A one-dimensional cluster A₃B₃ with contact forces

The real line holds three bosons A of mass 2 and three bosons B of mass 1. H = Σpᵢ²/2mᵢ + Σgᵢⱼδ(xᵢ − xⱼ) over 15 pairs (ħ = 1), where g(AA) = −2, g(AB) = −1 and g(BB) = −2. Is A₃B₃ stable, and where is the bottom E of its spectrum?

Decimal bounds, including those on the margin of stability, are rounded outwards (lower ones down, upper ones up). Percentages come from the printed bounds.

A pair of reduced mass μ has the cusp exp(−κ|x|), with κ = −μg: κ(AA) = 2 × 1 = 2, κ(AB) = 1 × 2/3 = 2/3 and κ(BB) = 2 × 1/2 = 1. So A₂ is bound at −½ × 2 × 2 = −2, AB is bound at −½ × 2/3 × 1 = −1/3 and B₂ is bound at −½ × 1 × 2 = −1.

Hall–Post: the internal kinetic energy is the sum of the pairs' relative ones with weights (mᵢ + mⱼ)/9, and each weight divides that pair's energy. That gives E ≥ −3 × 2/(4/9) − 9 × (1/3)/(1/3) − 3 × 1/(2/9) = −36.

Barta: E is at least the least Hψ/ψ of any positive ψ. The product ψ of the 15 cusps cancels every δ, and decays in each gap at the rate a = Σκ of the pairs spanning it. With vᵢ = −∂ᵢ ln ψ/mᵢ, the ten orderings up to reflection have
ordering | a | v | Hψ/ψ = −Σ½mv² | probability, rounded to sum to 1
AAABBB | 6, 8, 6, 6, 4 | −3, −1, 1, 0, 2, 4 | −21 | 0.1792
AABABB | 6, 8, 28/3, 6, 4 | −3, −1, −4/3, 5/3, 2, 4 | −71/3 | 0.1152
AABBAB | 6, 8, 28/3, 26/3, 4 | −3, −1, −4/3, 2/3, 7/3, 4 | −221/9 | 0.0798
AABBBA | 6, 8, 28/3, 26/3, 6 | −3, −1, −4/3, 2/3, 8/3, 3 | −71/3 | 0.0532
ABAABB | 6, 26/3, 28/3, 6, 4 | −3, −8/3, −1/3, 5/3, 2, 4 | −229/9 | 0.1064
ABABAB | 6, 26/3, 28/3, 26/3, 4 | −3, −8/3, −1/3, 2/3, 7/3, 4 | −79/3 | 0.0736
ABABBA | 6, 26/3, 28/3, 26/3, 6 | −3, −8/3, −1/3, 2/3, 8/3, 3 | −229/9 | 0.0491
ABBAAB | 6, 26/3, 28/3, 26/3, 4 | −3, −8/3, −2/3, 1/3, 7/3, 4 | −79/3 | 0.0736
BAAABB | 4, 26/3, 28/3, 6, 4 | −4, −7/3, −1/3, 5/3, 2, 4 | −79/3 | 0.1595
BAABAB | 4, 26/3, 28/3, 26/3, 4 | −4, −7/3, −1/3, 2/3, 7/3, 4 | −245/9 | 0.1104
The least value, in BAABAB, proves E ≥ −245/9 ≥ −27.2223. The probabilities go as 1/Πa, and averaging with their unrounded values gives E ≤ −163353/6601 ≤ −24.7467.

The v need not be a gradient. Squaring ∂ᵢ + mᵢvᵢ proves E ≥ −max Σ½mv² whenever the separation speeds of two neighbours, before and after their exchange, add up to at least −2g: 4 for AA, 2 for AB and 4 for BB. The optimum rounds to this, with v reversed and negated in mirror images.
ordering | v | Σ½mv²
AAABBB | −3.2, −1.2, 0.8, 0.39, 2.39, 4.39 | 24.88815
AABABB | −3.12, −1.12, −0.9, 1.51, 2.2, 4.2 | 24.9139
AABBAB | −3.1, −1.1, −1.05, 0.95, 2.26, 4 | 24.9301
AABBBA | −3.1, −1.1, −1.23, 0.77, 2.77, 3.03 | 24.89025
ABAABB | −3.04, −2.25, −0.47, 1.53, 2.09, 4.09 | 24.88275
ABABAB | −3, −2.35, −0.4, 0.81, 2.25, 3.88 | 24.839
ABABBA | −2.99, −2.5, −0.37, 0.63, 2.63, 3 | 24.8589
ABBAAB | −3.01, −2.49, −0.49, 0.3, 2.3, 3.81 | 24.91825
BAAABB | −3.6, −2.39, −0.39, 1.61, 1.99, 3.99 | 24.8764
BAABAB | −3.68, −2.33, −0.33, 0.67, 2.29, 3.77 | 24.884
In BAAABB, for instance, BA has 1.21 + 0.79 = 2 with ABAABB, AA has 2 × 2 = 4, AB has 0.38 + 1.62 = 2 with BAABAB and BB has 2 × 2 = 4. Hence E ≥ −24.9301.

For an upper bound, let the rate in a gap depend freely on the two groups that it separates: a = 6.1 for A–A₂B₃, 4 for B–A₃B₂, 8.3 for A₂–AB₃, 8.6 for AB–A₂B₂, 6.2 for B₂–A₃B, 6.6 for A₃–B₃ and 9.3 for A₂B–AB₂.
ordering | probability, rounded to sum to 1 | v | Σ½mv² | contacts Σga
AAABBB | 0.1575 | −3.05, −1.1, 0.85, 0.4, 2.2, 4 | 21.74 | −12.2 − 16.6 − 6.6 − 12.4 − 8 = −55.8
AABABB | 0.1117 | −3.05, −1.1, −1, 1.55, 2.2, 4 | 23.84 | −12.2 − 8.3 − 9.3 − 6.2 − 8 = −44
AABBAB | 0.0805 | −3.05, −1.1, −1, 0.7, 2.3, 4 | 24.55 | −12.2 − 8.3 − 18.6 − 8.6 − 4 = −51.7
AABBBA | 0.0528 | −3.05, −1.1, −1, 0.7, 2.5, 3.05 | 23.69 | −12.2 − 8.3 − 18.6 − 17.2 − 6.1 = −62.4
ABAABB | 0.1078 | −3.05, −2.5, −0.35, 1.55, 2.2, 4 | 25.37 | −6.1 − 8.6 − 18.6 − 6.2 − 8 = −47.5
ABABAB | 0.0778 | −3.05, −2.5, −0.35, 0.7, 2.3, 4 | 26.09 | −6.1 − 8.6 − 9.3 − 8.6 − 4 = −36.6
ABABBA | 0.0510 | −3.05, −2.5, −0.35, 0.7, 2.5, 3.05 | 25.22 | −6.1 − 8.6 − 9.3 − 17.2 − 6.1 = −47.3
ABBAAB | 0.0778 | −3.05, −2.5, −0.7, 0.35, 2.3, 4 | 26.09 | −6.1 − 17.2 − 9.3 − 17.2 − 4 = −53.8
BAAABB | 0.1645 | −4, −2.3, −0.35, 1.55, 2.2, 4 | 26.24 | −4 − 17.2 − 18.6 − 6.2 − 8 = −54
BAABAB | 0.1186 | −4, −2.3, −0.35, 0.7, 2.3, 4 | 26.95 | −4 − 17.2 − 9.3 − 8.6 − 4 = −43.1
The unrounded entries give E ≤ −24.8167, and sums of 3, 8 and 24 such functions, which lack in–out correlation between identical particles, give −24.8258, −24.8366 and −24.8388 (0.85 s).

Against E ≤ −24.8388, relative gaps are 45% for Hall–Post, 9.6% for Barta and 0.20% for the unrounded v, whose bound is −24.8881 (30 ms). Uncertified, the optimum's multipliers (and the trial state) give probability 0.180 (0.171) to BAAABB, 0.137 (0.150) to AAABBB and 0.129 (0.121) to BAABAB, the trial state's three likeliest orderings, while ⟨δ⟩ is 3.15 (3.15) for AA, 2.10 (2.11) for AB and 1.99 (1.97) for BB.

The same bound on the fragments gives thresholds of at least −15.9318 for B + A₃B₂, at least −12.8412 for A + A₂B₃, −12 for A₃ + B₃, at least −11.6093 for B₂ + A₃B, at least −8.5009 for A₂ + AB₃, at least −6.8321 for AB + A₂B₂ and at least −5.3706 for A₂B + AB₂. So A₃B₃ is stable, by at least 8.9070, or about 36% of |E|.